Choosing moments to bound the energy of an eight-site piece of the triangular lattice in the attractive Hubbard model

The sites, with one orbital each, lie on a triangular grid:

   1   2
 3   4   5   6
       7   8

The 13 nearest-neighbour bonds are 1–2, 3–4–5–6, 7–8, 1–3, 1–4, 2–4, 2–5, 4–7, 5–7, 5–8 and 6–8. The Hamiltonian is H = −t Σ hᵢⱼ + U Σ nᵢ↑nᵢ↓, where hᵢⱼ = Σσ (c†ᵢσ cⱼσ + h.c.) hops along a bond. Here t = −1 and U = −4, so energies are in units of |t|.

E₀ is the lowest energy of this finite lattice model with four electrons. Which of 12 families of constraints raise a lower bound on it most cheaply?

Bounds are rounded outwards (lower ones down, upper ones up), and in the table of candidates, shares between 1.5% and 2% are rounded down. Unless stated otherwise, gaps and percentages come from the printed numbers.

The one-electron levels are −1.931, −1.827, −1.338, −0.800, 0.182, 0.209, 1.956 and 3.549, so four free electrons close a shell below a gap of 0.489, at a total of −7.52. With the interaction, the best determinant found gives E₀ ≤ −11.33963, and a Lanczos vector of spin 0 over 784 determinants gives E₀ ≤ −11.87807. Their difference, 0.53844, serves as the correlation energy.

A ground state makes the matrix ⟨A†B⟩ positive semidefinite for A, B in any list of operators, and has ⟨A†(Σnᵢ − 4)⟩ = 0, so the least ⟨H⟩ under these conditions is a lower bound. The first list has 1, cᵢσ, nᵢ, nᵢ↑nᵢ↓, cᵢ↑cᵢ↓, the spins Sᵢ and their adjoints. Averaging over spin rotations and the symmetry (1↔8, 2↔7, 3↔6, 4↔5) leaves 116 unknown moments, and the bound is −15.51652, which up to rounding is the free value plus U for two pairs. No state has the optimal moments found. They make site 4 empty, single and double with probabilities p₀ = 0.548, p₁ = 0.000 and p₂ = 0.452, for which Cauchy–Schwarz limits √(⟨h₁₄⟩² + ⟨h₂₄⟩² + ⟨h₃₄⟩² + ⟨h₄₅⟩² + ⟨h₄₇⟩²) to √(8p₁)(√p₀ + √p₂) = 0.00, yet they have √(0.487² + 0.252² + 0.699² + 0.789² + 1.131²) = 1.64.

At site 1 the equations of motion are
  [c₁↑, H] = c₂↑ + c₃↑ + c₄↑ − 4n₁↓c₁↑,
  [n₁↓c₁↑, H] = −4n₁↓c₁↑ + (n₁↓c₂↑ − S⁻₁c₂↓ + c†₂↓c₁↑c₁↓) + (n₁↓c₃↑ − S⁻₁c₃↓ + c†₃↓c₁↑c₁↓) + (n₁↓c₄↑ − S⁻₁c₄↓ + c†₄↓c₁↑c₁↓).
They suggest some of these 12 candidates, each taken together with adjoints, spin-rotated images and i ↔ j:
- Hubbard operators: nᵢ↓cᵢ↑ on the 8 sites
- bond hops: c†ᵢσ cⱼσ′ on the 13 bonds
- bond pairs: cᵢσ cⱼσ′ on the 13 bonds
- spin-dressed electrons: Sᶻᵢcⱼ↑ + S⁻ᵢcⱼ↓ on the 13 bonds
- charge-dressed electrons: nᵢcⱼ↑ on the 13 bonds
- pair-dressed holes: c†ⱼ↓cᵢ↑cᵢ↓ on the 13 bonds
- spin-3/2 operators: S⁺ᵢcⱼ↓ on the 13 bonds
- electron triples: cᵢ↑cᵢ↓cⱼ↑ on the 13 bonds
- distant charge dressings: nᵢcₖ↑ on the 11 pairs i, k two bonds apart
- distant hops: c†ᵢσ cₖσ′ on the 11 pairs i, k two bonds apart
- two-site density matrices: ρ ⪰ 0 on the 13 bonds
- three-site density matrices: ρ ⪰ 0 on the 22 connected triples

Each round tries every candidate left. The table gives the share of the remaining gap that it closes, and in brackets the moments that it adds. Of those that close at least 2% and a third of the round's largest share, the best per added moment is kept. A row ends when its family is kept. We stop after six rounds. Figures for sets whose bounds aren't printed use unrounded values.

candidate | round 1 | round 2 | round 3 | round 4 | round 5 | round 6
Hubbard operators | 85% (44)
bond hops | 82% (257) | 19% (244) | 11% (202) | 6% (168) | 0.1% (151) | 0.2% (118)
bond pairs | 0% (136) | 0% (123) | 0% (106) | 0% (106) | <0.1% (81) | <0.1% (64)
spin-dressed electrons | 49% (243) | 28% (283) | 37% (448) | 34% (577) | 41% (743)
charge-dressed electrons | 0% (231) | 57% (271)
pair-dressed holes | 0% (219) | 22% (284) | 62% (448) | 59% (577)
spin-3/2 operators | 0% (209) | 0% (195) | 0% (178) | 0% (178) | 0% (178) | 0.5% (82)
electron triples | 0% (218) | 0% (204) | <0.1% (170) | 0% (170) | 6% (82) | 8% (82)
distant charge dressings | 0% (181) | 4% (224) | 42% (258)
distant hops | 32% (209) | 0% (198) | 0.2% (164) | 0% (134) | 0% (134) | 0% (108)
two-site density matrices | 34% (20) | 1.8% (0) | 4% (0) | 4% (0) | 0% (0) | 0% (0)
three-site density matrices | 84% (785) | 43% (748) | 33% (621) | 33% (605) | 24% (473) | 27% (341)

round | added | moments | largest block | seconds for the kept set | E₀ ≥ | gap/correlation energy
1 | Hubbard operators | 160 | 8 | 0.04 | −12.44136 | 105%
2 | charge-dressed electrons | 431 | 21 | 0.2 | −12.11910 | 45%
3 | distant charge dressings | 689 | 30 | 0.4 | −12.01904 | 26%
4 | pair-dressed holes | 1266 | 43 | 1.5 | −11.93596 | 11%
5 | spin-dressed electrons | 2009 | 56 | 5.1 | −11.91242 | 6.4%
6 | three-site density matrices | 2350 | 56 | 12 | −11.90313 | 4.7%

The charge-dressed electrons work together with the Hubbard operators: they raise the bound by under 0.001 in round 1, but by 0.32226 in round 2. Once the Hubbard operators are in, the gain from three-site density matrices falls from 3.062 to 0.240. Leaving one family out of the final set multiplies its gap by 2.8 (Hubbard operators), 2.9 (charge-dressed electrons), 1.66 (distant charge dressings), 2.2 (pair-dressed holes), 1.75 (spin-dressed electrons) and 1.37 (three-site density matrices).

Here are some uncertified moments of the optima found, beside the symmetry-averaged trial state's. Spin correlations are left out where the energy needn't fix them yet.

moment | round 1 | round 2 | round 6 | trial state
⟨n₁⟩ | 0.294 | 0.247 | 0.189 | 0.169
⟨n₂⟩ | 0.557 | 0.507 | 0.491 | 0.484
⟨n₃⟩ | 0.158 | 0.173 | 0.148 | 0.141
⟨n₄⟩ | 0.990 | 1.073 | 1.171 | 1.206
⟨n₁↑n₁↓⟩ | 0.106 | 0.083 | 0.061 | 0.053
⟨n₂↑n₂↓⟩ | 0.216 | 0.173 | 0.161 | 0.156
⟨n₃↑n₃↓⟩ | 0.040 | 0.051 | 0.039 | 0.036
⟨n₄↑n₄↓⟩ | 0.405 | 0.424 | 0.465 | 0.480
⟨h₁₂⟩ | −0.455 | −0.374 | −0.298 | −0.275
⟨h₁₃⟩ | −0.165 | −0.106 | −0.044 | −0.027
⟨h₁₄⟩ | −0.361 | −0.381 | −0.361 | −0.361
⟨h₂₄⟩ | −0.498 | −0.494 | −0.526 | −0.538
⟨h₂₅⟩ | −0.800 | −0.851 | −0.870 | −0.883
⟨S₁·S₂⟩ | – | – | −0.017 | −0.015
⟨S₁·S₃⟩ | – | – | −0.004 | −0.003
⟨S₁·S₄⟩ | – | – | −0.015 | −0.015
⟨S₂·S₄⟩ | – | – | −0.029 | −0.030

The mean occupations per one-electron orbital, each rounded on its own, are:

level | round 1 | round 2 | round 6 | trial state
−1.931 | 1.416 | 1.508 | 1.475 | 1.479
−1.827 | 1.526 | 1.609 | 1.610 | 1.624
−1.338 | 0.509 | 0.365 | 0.329 | 0.307
−0.800 | 0.313 | 0.260 | 0.277 | 0.279
0.182 | 0.059 | 0.056 | 0.068 | 0.068
0.209 | 0.137 | 0.111 | 0.122 | 0.121
1.956 | 0.019 | 0.041 | 0.059 | 0.060
3.549 | 0.021 | 0.050 | 0.060 | 0.062

With the multipliers checked in interval arithmetic, the families kept give −11.90313 ≤ E₀ ≤ −11.87807. For other values of U, here is the bracket with the first list and Hubbard operators, and the share of it that one more family closes.

U | −8 | −2 | 1 | 2 | 4 | 8 | 16
E₀ ≤ | −18.430 | −9.288 | −6.998 | −6.672 | −6.324 | −6.052 | −5.904
E₀ ≥ | −19.085 | −9.590 | −7.147 | −7.052 | −6.992 | −6.958 | −6.940
bond hops | 14% | 24% | 51% | 44% | 34% | 29% | 27%
bond pairs | 0% | 0% | 0% | 0% | 0% | 0% | 0%
spin-dressed electrons | 20% | 43% | 71% | 65% | 58% | 53% | 51%
charge-dressed electrons | 69% | 53% | 46% | 38% | 29% | 23% | 21%
pair-dressed holes | 24% | 22% | 24% | 15% | 6% | 2% | 1%
spin-3/2 operators | 0% | 0% | 0% | 0% | 0% | 0% | 0%
electron triples | 0% | 0% | 0% | 0% | 0% | 0% | 0%
distant charge dressings | 3% | 9% | 26% | 17% | 11% | 8% | 7%
distant hops | 0% | 0% | 0.1% | 1% | 1% | 1% | 0.3%
two-site density matrices | 6% | 2% | 8% | 5% | 2% | 1% | 1%
three-site density matrices | 50% | 39% | 54% | 49% | 42% | 37% | 33%